Moment hierarchy for the mixed-spin (1/2, 1) Heisenberg model on a modulated honeycomb lattice, J = (1, −0.8)

Spins 1/2 (A sites) and 1 (B sites) sit on an infinite honeycomb lattice with a periodic pattern of couplings. Its 2D cell has eight sites (A1 to A6, B1, B2), and A4(0,−1) is A4 shifted by (0,−1) cells. Each cell's twelve bonds form two symmetry classes:
class 1, J₁ = 1: A1–B1, A2–B1, A3–B2, A4–B2, A5–B1, A6–B2 (making three-arm stars)
class 2, J₂ = −0.8: A1–A4(0,−1), A1–A6, A2–A3, A2–A4(−1,0), A3–A5(0,1), A5–A6(−1,0) (making hexagons)
H = Σ J Sᵢ·Sⱼ counts each bond once, with ħ = 1. Bound the ground-state energy per site, e.

Bounds and proved ranges are rounded outwards (lower ends down, upper ends up), and a tiny safety margin can shift even round values. Gaps and percentages come from the printed numbers.

Let c₁, c₂ be the means of ⟨S·S⟩ over each class. Then e = 0.75 c₁ − 0.6 c₂. Squares give a first bound. Their four-spin terms cancel by S×S = iS, and an unbonded pair is given its extreme S·S.
Let S be B1's spin, and L₁ the sum over A1, A2, A5. For U = −2.5 S − L₁ + iS×L₁ and V = 2.5 + S·L₁,
  0 ≤ U†·U + V² = 18.75 + 12S·L₁ + 3L₁².
On average S·L₁ = 3c₁ and L₁² ≤ 3.75, so 36c₁ ≥ −30.
Multiplying by 1/48 gives e ≥ −0.625 + R, with the remainder R = −0.6 c₂. Since c₂ ≤ 1/4, R ≥ −0.15. So e ≥ −0.7750.

Any state bounds e from above. These repeat a unit along the given cell vectors, perhaps with commuting or disjoint gates on top, so that interval arithmetic can evaluate them on the infinite lattice.
optimized unit | repeated by | e ≤
eight unentangled spins | (1,0) (0,1) | −0.525 + 10⁻⁶
eight spins with 12 commuting gates exp(−iθSᶻSᶻ), one a bond, in local axes | (1,0) (0,1) | −0.6619
three 8-site clusters | (1,1) (1,−2) | −0.6960
one 8-site cluster joined by two 4-site gates | (1,0) (0,1) | −0.7026

The matrix ⟨P†Q⟩ over any list of operators is positive semidefinite in every state. A ground state averaged over symmetries keeps its energy, so entries can be equated under translations and 12 point operations, and many vanish or coincide by spin symmetries and time reversal. Optimizing over the remaining entries, or moments, is a semidefinite program, whose dual certificate is verified in interval arithmetic. Lists are centred on A1 and B1, with 1 included, and reach is the sum of an operator's sites' distances from the centre, in bonds. For example, with A1, B1, A6 as sites 0 to 2, the matrix's real part, summed over components, includes
P \ Q | S₀ | S₁ | S₂ | iS₀×S₁ | iS₀×S₂
S₀ | 3/4 | c₁ | c₂ | −c₁ | −c₂
S₁ | c₁ | 2 | ⟨S₁·S₂⟩ | c₁ | 0
S₂ | c₂ | ⟨S₁·S₂⟩ | 3/4 | 0 | c₂
iS₀×S₁ | −c₁ | c₁ | 0 | 1 − (1/2)c₁ | (1/2)⟨S₁·S₂⟩
iS₀×S₂ | −c₂ | 0 | c₂ | (1/2)⟨S₁·S₂⟩ | 3/8 − (1/2)c₂

rung | operators added (how many at each centre) | moments | e ≥ | relative gap to −0.7026 | uncertified c₁, c₂ | seconds
1 | Sᵢ to reach 1 (4+4) | 5 | −1.3686 | 95% | −1.22, 0.75 | <0.1
2 | Sᵢ to reach 6 (64+64) | 102 | −1.3686 | 95% | −1.22, 0.75 | <0.1
3 | Sᵢ·Sⱼ on bonds to reach 7 (36+36) | 177 | −0.8832 | 26% | −0.99, 0.23 | 0.2
4 | Sᵢ×Sⱼ on bonds to reach 7 (36+36) | 325 | −0.7353 | 4.7% | −0.83, 0.19 | 0.4
5 | rank-2 SᵢSⱼ on bonds to reach 7 (36+36) | 325 | −0.7353 | 4.7% | −0.83, 0.19 | 0.4
6 | products of spins two steps apart to reach 4 (81+81) | 984 | −0.7232 | 2.9% | −0.82, 0.18 | 1
7 | three-spin products to reach 3 (36+36) | 1392 | −0.7098 | 1.0% | −0.80, 0.18 | 3
8 | Sᵢ·Sⱼ on bonds to reach 11 (81+81); Sᵢ×Sⱼ on bonds to reach 11 (81+81); rank-2 SᵢSⱼ on bonds to reach 11 (81+81); products of spins two steps apart to reach 8 (270+270); three-spin products to reach 7 (108+108) | 4485 | −0.7089 | 0.90% | −0.80, 0.18 | 55
Rank 2 is the symmetric traceless part of the tensor product, and pairs two steps apart get all three products. Three-spin products live on connected triples, as Sᵢ(Sⱼ·Sₖ) and Sᵢ·(Sⱼ×Sₖ). The levels of a three-arm star require 3c₁ ≥ −2.5, but rungs 1, 2 and 3 have −3.66, −3.66 and −2.97. Rung 4 has −2.49.

Starting from rung 7's −0.7098, each group of operators is either dropped or extended by one shell, and the extensions' gains were used to choose rung 8:
operators | e ≥ if dropped | next reach (how many) | moments | e ≥ if extended
Sᵢ | −0.7224 | 7 (85+85) | 1563 | −0.7098
Sᵢ·Sⱼ on bonds | −0.7108 | 9 (57+57) | 1494 | −0.7098
Sᵢ×Sⱼ on bonds | −0.7323 | 9 (57+57) | 1594 | −0.7096
rank-2 SᵢSⱼ on bonds | −0.7098 | 9 (57+57) | 1696 | −0.7098
products of spins two steps apart | −0.7130 | 6 (162+162) | 1891 | −0.7094
three-spin products | −0.7232 | 5 (48+48) | 1593 | −0.7096
Dropping Sᵢ×Sⱼ on bonds costs most, 0.0225 or 313% of that rung's gap. Of the extensions that were run, that of products of spins two steps apart gains most, 0.0004 or 5.6% of that rung's gap. Adding Sᵢ·Sⱼ on bonds gained 0.4854 at first, but only 0.001 of that is lost by dropping them now.

Rung 8 raises the −0.7750 worked out above to −0.7089, with a separate certificate that isn't printed. So −0.7089 ≤ e ≤ −0.7026, which is 0.1776 to 0.1839 below the unentangled state's −0.525. Quantum Monte Carlo on 800 sites at temperature 1/20 gives an uncertified −0.7038 ± 0.0001, 81% of the way from the lower bound to the upper. Minimizing and maximizing a mean under rung 7 and e ≤ −0.7026 bounds it too.
symmetry-averaged mean | rung 8, uncertified | best trial state | proved range
c₁ | −0.804 | −0.803 | −0.825 to −0.769
c₂ | 0.177 | 0.167 | 0.140 to 0.209
S·S on A1–A2 (2 steps) | 0.248 | not run | ≥ 0.231
S·S on A1–B2 (2 steps) | −0.320 | not run | −0.420 to −0.219
S·S on A1–A3 (3 steps) | 0.176 | not run | 0.121 to 0.217
S·S on A1–A3(1,−1) (3 steps) | 0.156 | not run | ≥ −0.028
S·S on A1–A2(1,0) (4 steps) | 0.162 | not run | not run

At other values of J₂, rung 7 and a state with commuting gates, its repeating unit and angles chosen afresh for each row, give these bounds, beside the rung's uncertified means:
J₂ | e ≥ | e ≤ | relative gap | c₁ | c₂ | S·S on A1–A2
−1.4 | −0.7969 | −0.7526 | 5.9% | −0.78 | 0.20 | 0.25
−1.2 | −0.7666 | −0.7216 | 6.2% | −0.78 | 0.20 | 0.25
−1 | −0.7375 | −0.6914 | 6.7% | −0.79 | 0.19 | 0.25
−0.6 | −0.6840 | −0.6332 | 8.0% | −0.81 | 0.16 | 0.25
−0.4 | −0.6606 | −0.6054 | 9.1% | −0.82 | 0.15 | 0.25
0 | −0.6251 | −0.5529 | 13% | −0.83 | −0.02 | 0.25